Cutting a C₁₄H₁₄ non-Kekulé diradical with one hexagon into fragments: lower bounds in the extended Hubbard model

The molecule is C₁₄H₁₄, with the SMILES [CH2]C(=C)C(C=C)=C([CH2])c1ccccc1. Its 14 carbons, numbered in that order, have one π orbital each, and the 14 bonds are 1–2–3, 4–5–6, 7–8, 9–10–11–12–13–14, 2–4, 4–7, 7–9 and 9–14. The Hamiltonian is H = −t Σ hᵢⱼ + U Σ nᵢ↑nᵢ↓ + V Σ (nᵢ − 1)(nⱼ − 1), where hᵢⱼ = Σσ (c†ᵢσ cⱼσ + h.c.) hops along a bond. Here t = 1, U = 4 and V = 1.5 on the bonds, so energies are in units of t.

We bound E₀, the lowest energy of this finite lattice model with 14 π electrons, using interacting pieces of at most six atoms.

Bounds are rounded outwards (lower ones down, upper ones up, after a tiny safety margin that can shift even round values). Gaps and percentages come from the printed numbers.

From above, the best determinant found, with Sᶻ = 1, gives −8.950 and a matrix-product state of bond dimension 200 gives E₀ ≤ −10.242, with a hopping energy of −15.3. For a lower bound, put xᵢ = nᵢ − 1 and qᵢ = xᵢ²/2. Since Σxᵢ = 0, the on-site terms equal 4Σqᵢ. If H is cut into pieces, E₀ is at least the sum of their lowest eigenvalues, each taken over all electron numbers N and spins S (Anderson's bound).

Start with the bonds. Each term is shared equally among those of the 14 pieces that contain it. Like pieces share a row.

piece | how many | N, S | energy ≥
−h₁₂ + 4q₁ + (4/3)q₂ + (3/2)x₁x₂ | 3 | 2, 0 | −1.5001
−h₂₄ + (4/3)(q₂ + q₄) + (3/2)x₂x₄ | 3 | 2, 0 | −2.0851
−h₄₅ + (4/3)q₄ + 2q₅ + (3/2)x₄x₅ | 3 | 2, 0 | −1.9185
−h₅₆ + 2q₅ + 4q₆ + (3/2)x₅x₆ | 1 | 2, 0 | −1.3861
−h₁₀,₁₁ + 2(q₁₀ + q₁₁) + (3/2)x₁₀x₁₁ | 4 | 2, 0 | −1.7656

So E₀ ≥ −3×1.5001 − 3×2.0851 − 3×1.9185 − 1.3861 − 4×1.7656 = −24.9596. The pieces' ground states disagree: ⟨q₂⟩ is 0.180 in {1, 2} but 0.260 in {2, 4} (the symmetry-averaged trial state has 0.169). Moving a little of a term to the piece where it contributes the higher energy raises the sum.

The next table tunes the shares, then adds a free-electron piece that spans the whole graph (its minimum is −Σ|one-electron levels|), and then lets overlapping pieces trade terms Sᵢ·Sⱼ, xᵢxⱼ and longer hops that cancel in the sum. A piece that lies inside a larger one is dropped. A linking piece is a bond that those rings miss, with its neighbours if that makes at most six.

pieces | how many | atoms in each | equal | tuned | free piece | trades | gap/hopping energy | seconds
bonds | 14 | 2 | −24.96 | −24.72 | −16.11 | −16.11 | 38% | 2.2
stars (an atom and its neighbours) | 10 | 3–4 | −13.54 | −11.64 | −11.64 | −11.59 | 8.8% | 3.3
connected triples | 18 | 3 | −15.55 | −13.68 | −13.00 | −12.90 | 17% | 4.9
hexagons with linking pieces | 5 | 5–6 | −12.82 | −10.86 | −10.86 | −10.79 | 3.6% | 26
connected sets of four | 26 | 4 | −15.96 | −11.49 | −11.49 | −11.20 | 6.3% | 15
bonds with all their neighbours | 10 | 4–6 | −13.89 | −11.26 | −11.26 | −10.91 | 4.4% | 25

For the hexagons with linking pieces, the three steps remove 76%, 0% and 3% of the equal shares' gap.

Here is a whole certificate on the hexagons with linking pieces, with the shares from the column “tuned” rounded. A piece's slack is its mean in the trial state less its bound.

piece | copies | N, S | energy ≥ | slack
−(h₁₂ + h₂₃) − 0.8h₂₄ − 0.15h₄₅ − 0.2h₄₇ + 4(q₁ + q₃) + 3.9q₂ + 2q₄ + 0.1q₅ + 1.5(x₁x₂ + x₂x₃) + 1.2x₂x₄ + 0.3x₄x₅ + 0.4x₄x₇ | 1 | 5, 1/2 or 7, 1/2 | −2.212 | 0.120
−0.15(h₂₄ + h₄₇) − 0.8h₄₅ − h₅₆ + 0.1(q₂ + q₇) + 1.8q₄ + 3.9q₅ + 4q₆ + 0.25x₂x₄ + 1.1x₄x₅ + 0.5x₄x₇ + 1.5x₅x₆ | 1 | 4, 0 or 6, 0 | −1.695 | 0.124
−0.05(h₂₄ + h₄₅ + h₇₉) − 0.1h₄₇ − 0.15h₇₈ + 0.4q₄ + 0.45(q₇ + q₈) + 0.05x₂x₄ + 0.1(x₄x₅ + x₇x₉) + 0.15(x₄x₇ + x₇x₈) | 1 | 6, 0 | −0.342 | 0.055
−0.55(h₄₇ + h₉,₁₀ + h₉,₁₄) − 0.85h₇₈ − 0.95h₇₉ − 0.2q₄ + 3.45q₇ + 3.55q₈ + 3.9q₉ + 0.35(q₁₀ + q₁₄) + 0.45x₄x₇ + 1.35x₇x₈ + 1.4x₇x₉ + 0.9(x₉x₁₀ + x₉x₁₄) | 1 | 5, 1/2 or 7, 1/2 | −2.665 | 0.250
−0.45(h₉,₁₀ + h₉,₁₄) − (h₁₀,₁₁ + h₁₁,₁₂ + h₁₂,₁₃ + h₁₃,₁₄) + 0.1q₉ + 3.65(q₁₀ + q₁₄) + 4(q₁₁ + q₁₂ + q₁₃) + 0.6(x₉x₁₀ + x₉x₁₄) + 1.5(x₁₀x₁₁ + x₁₁x₁₂ + x₁₂x₁₃ + x₁₃x₁₄) | 1 | 6, 0 | −3.993 | 0.116

So E₀ ≥ −2.212 − 1.695 − 0.342 − 2.665 − 3.993 = −10.907. The slacks add up to 0.665, which is this certificate's gap, and 38% of that lies in the piece on {4, 7, 8, 9, 10, 14}. The best entry in the table of all the cuts gives −10.79 ≤ E₀ ≤ −10.242.